Critical couplings of the Tietz potential, from Birman–Schwinger traces

In the continuum in three dimensions, H = −∇² − g v(r) (ħ = 1, mass ½), with v(r) = 1/(r(1 + r)²). Bound states with ℓ = 3 appear at couplings g₁ < g₂ < …. Bound the first two from the sums Tₙ = Σⱼ gⱼ⁻ⁿ, then repeat for ℓ = 4 and for ℓ = 5.

Bounds are rounded outwards (lower ones down, upper ones up). Percentages come from the printed numbers.

At zero energy the radial function is r³f, with f″ + 8f′/r = −g v f and f(0) = 1. It decays when the Jost function D(g) = f(∞) vanishes. Expanding f = Σ(−g)ⁿfₙ gives f₀ = 1 and fₙ₊₁(r) = ∫₀^r s v(s) [1 − (s/r)⁷] fₙ(s) ds/7, and these nested integrals were enclosed with piecewise Taylor polynomials in 1.8 s. With D = Σ(−g)ⁿdₙ:

d₁ = ∫ r v dr/7 = 1/7 ≈ 0.1428571
d₂ ≈ 0.009720128, d₃ ≈ 0.0004206828, d₄ ≈ 0.00001304926, d₅ ≈ 3.099213×10⁻⁷, d₆ ≈ 5.879103×10⁻⁹

Decimals are shown rounded, and later steps use unrounded values. D is the determinant Π(1 − g/gⱼ) of a positive kernel, so T₁ = d₁, T₂ = d₁T₁ − 2d₂, and so on by Newton's identities:

T₂ ≈ 0.02040816327 − 0.01944025633 ≈ 0.0009679069
T₃ ≈ 0.00013827242 − 0.00138858974 + 0.00126204840 ≈ 0.00001173108
T₄ ≈ 1.6758683×10⁻⁶ − 9.4081795×10⁻⁶ + 0.0000600975426 − 0.0000521970276 ≈ 1.682038×10⁻⁷
T₅ ≈ 2.610116×10⁻⁹, T₆ ≈ 4.235648×10⁻¹¹

Positivity means Tₙ^(−1/n) < g₁ < Tₙ₋₁/Tₙ. By Bonferroni's inequalities, the first zero of D cut off at order n is a lower bound for odd n and an upper one for even n. A validated node count gives 55.99 < g₁ < 56.01, and brackets give each printed bound's relative error, from the middle of that interval.

n | Tₙ^(−1/n) | Tₙ₋₁/Tₙ | zero at order n
1 | 7.0 (88%) | none | 7.0 (88%)
2 | 32.1 (43%) | 147.6 (164%) | none
3 | 44.0 (21%) | 82.6 (48%) | 11.5 (79%)
4 | 49.3 (12%) | 69.8 (25%) | none
5 | 52.0 (7.1%) | 64.5 (15%) | 16.2 (71%)
6 | 53.5 (4.5%) | 61.7 (10%) | none

Four traces also define a 2×2 Ritz problem, (T₁ − gT₂)(T₃ − gT₄) = (T₂ − gT₃)², or g² − 503.2076g + 29340.95 = 0. Its roots G₁ ≈ 67.3119 and G₂ ≈ 435.90 give g₁ ≤ 67.4, 1.2 times closer than T₃/T₄, and g₂ ≤ 436. Taking G₂⁻⁴ ≈ 2.77×10⁻¹¹ out of T₄ raises that trace's bound from 49.3788 to g₁ ≥ 49.3808, which removes 0.030% of its error. Taking G₁⁻⁴ ≈ 4.8712×10⁻⁸ out of T₄ gives g₂ ≥ 53.7, which is 25% below the node count's g₂ ≈ 72.000.

For ℓ = 4, the kernel is [1 − (s/r)⁹]/9:
d₁ = ∫ r v dr/9 = 1/9 ≈ 0.1111111
d₂ ≈ 0.005944775, d₃ ≈ 0.0002044024, d₄ ≈ 5.085892×10⁻⁶
T₂ ≈ 0.01234567901 − 0.01188955086 ≈ 0.0004561282
T₃ ≈ 0.000050680906 − 0.000660530603 + 0.000613207349 ≈ 3.357652×10⁻⁶
T₄ ≈ 3.73072444×10⁻⁷ − 2.711579440×10⁻⁶ + 0.000022711383308 − 0.000020343566256 ≈ 2.931006×10⁻⁸
Then g² − 823.3383g + 78756.43 = 0, so 76.4 ≤ g₁ ≤ 110.5 and, from T₄, 81 ≤ g₂ ≤ 713.

For ℓ = 5, the kernel is [1 − (s/r)¹¹]/11:
d₁ = ∫ r v dr/11 = 1/11 ≈ 0.09090909
d₂ ≈ 0.004007218, d₃ ≈ 0.0001142658, d₄ ≈ 2.372722×10⁻⁶
T₂ ≈ 0.0082644628 − 0.0080144361 ≈ 0.0002500267
T₃ ≈ 0.000022729703 − 0.000364292549 + 0.000342797441 ≈ 1.234595×10⁻⁶
T₄ ≈ 1.12235917×10⁻⁷ − 1.001911643×10⁻⁶ + 0.000010387801234 − 9.490887164×10⁻⁶ ≈ 7.238344×10⁻⁹
Then g² − 1223.408g + 174126.4 = 0, so 108 ≤ g₁ ≤ 165 and, from T₄, 114 ≤ g₂ ≤ 1059.

In these two cases node counts give g₁ ≈ 90.000 and 132.00, and g₂ ≈ 110.00 and 156.00, so g₂/g₁ goes from 1.29 to 1.22 and 1.18. Bargmann's 1/T₁ now falls short of g₁ by 90% and 92%, and T₂^(−1/2) by 48% and 52%. These intervals don't order the second ℓ = 3 level and the first ℓ = 5 level, which the node count puts at g ≈ 72.000 and 132.00.